Three to six bosons with a Morse potential in two dimensions: energy bounds

N bosons move in the two-dimensional continuum at zero total momentum, with H = Σpᵢ²/2m + Σv(rᵢⱼ) and
v(r) = 30 exp(−2r) − 7 exp(−r).
Units are ħ = m = 1. Bound the ground-state energy E for N = 3 to 6, and decide which clusters are stable.

Bounds and ranges are rounded outwards (lower ends down, upper ends up), with pair levels and h's gap to the continuum rounded down, and ⟨h⟩ up. Percentages come from the printed numbers, and those after ≤ are rounded up.

Pair bounds. E is at least the number of pairs times the lowest level of h = −a∇² + v. Dropping each pair's overall motion gives a = 1/(N − 1); the Hall–Post identity Σ(pᵢ − pⱼ)² = NΣpᵢ² − (Σpᵢ)² drops nothing and gives a = 2/N. From above, exp(−Σrᵢⱼ²/2Ns) gives each pair ⟨h⟩ = a/2s + ⟨v⟩. Percentages are gaps to the best upper bound, relative to its size.

N = 3. With a = 0.5, E ≥ 3 × (−0.0968) = −0.2904 (100%); with a ≈ 0.6667, E ≥ 3 × (−0.0710) = −0.2130 (46%, 0.04 s). No s was found that makes ⟨h⟩ negative.

N = 4. With a ≈ 0.3333, E ≥ 6 × (−0.1345) = −0.8070 (154%); with a = 0.5, E ≥ 6 × (−0.0968) = −0.5808 (83%, 0.04 s). No s was found that makes ⟨h⟩ negative.

N = 5. With a = 0.25, E ≥ 10 × (−0.1608) = −1.6080 (194%); with a = 0.4, E ≥ 10 × (−0.1175) = −1.1750 (115%, 0.04 s). No s was found that makes ⟨h⟩ negative.

N = 6. With a = 0.2, E ≥ 15 × (−0.1805) = −2.7075 (237%); with a ≈ 0.3333, E ≥ 15 × (−0.1345) = −2.0175 (151%, 0.04 s). No s was found that makes ⟨h⟩ negative.

Upper bounds from sums of K Gaussians exp(−Σcᵢⱼrᵢⱼ²), symmetrized as needed:
system | K | E ≤ | gap to the best lower bound | time
N = 3 | 4 | −0.1439 | 48% | 0.2 s
N = 3 | 12 | −0.1454 | 46% | 0.6 s
N = 3 | 32 | −0.1454 | 46% | 5.3 s
N = 4 | 4 | −0.2773 | 95% | 0.6 s
N = 4 | 10 | −0.3175 | 83% | 3.9 s
N = 4 | 24 | −0.3180 | 83% | 22 s
N = 5 | 6 | −0.5245 | 119% | 18 s
N = 5 | 14 | −0.5463 | 115% | 67 s
N = 6 | 7 | −0.8030 | 151% | 234 s
Bases with ⟨H⟩ ≥ 0 are left out. Temple's inequality is not used, as it needs ⟨H²⟩, which for this potential and these states was not available in closed form.

Uncertified moments of those that are proved stable, in h's lowest level / in the last trial state:
N | ⟨T⟩ | rms r | R: probability of r < R
3 | 0.2600 / 0.2151 | 4.394 / 5.056 | 2.1: 0.099 / 0.081; 3.6: 0.487 / 0.378; 7.4: 0.949 / 0.897
4 | 0.5519 / 0.4101 | 3.834 / 4.886 | 2: 0.097 / 0.072; 3.3: 0.496 / 0.321; 6.2: 0.949 / 0.818
Dividing ⟨h⟩'s excess by h's even-parity gap bounds the chance that a pair is outside that level: (−0.04846 + 0.0710)/0.0709 ≤ 32% for N = 3 and (−0.05300 + 0.0968)/0.0967 ≤ 46% for N = 4.

Results. Two particles have energy in [−0.038737, −0.038736]. For N = 3, −0.2130 ≤ E ≤ −0.1454: it is 0.106 to 0.175 below its lowest break-up threshold. For N = 4, −0.5808 ≤ E ≤ −0.3180: it is 0.10 to 0.44 below its lowest break-up threshold. For N = 5, −1.1750 ≤ E ≤ −0.5463: stability against 4 + 1 is undecided, as that threshold may be as low as −0.5808. For N = 6, −2.0175 ≤ E ≤ −0.8030: stability against 5 + 1 is undecided, as that threshold may be as low as −1.175.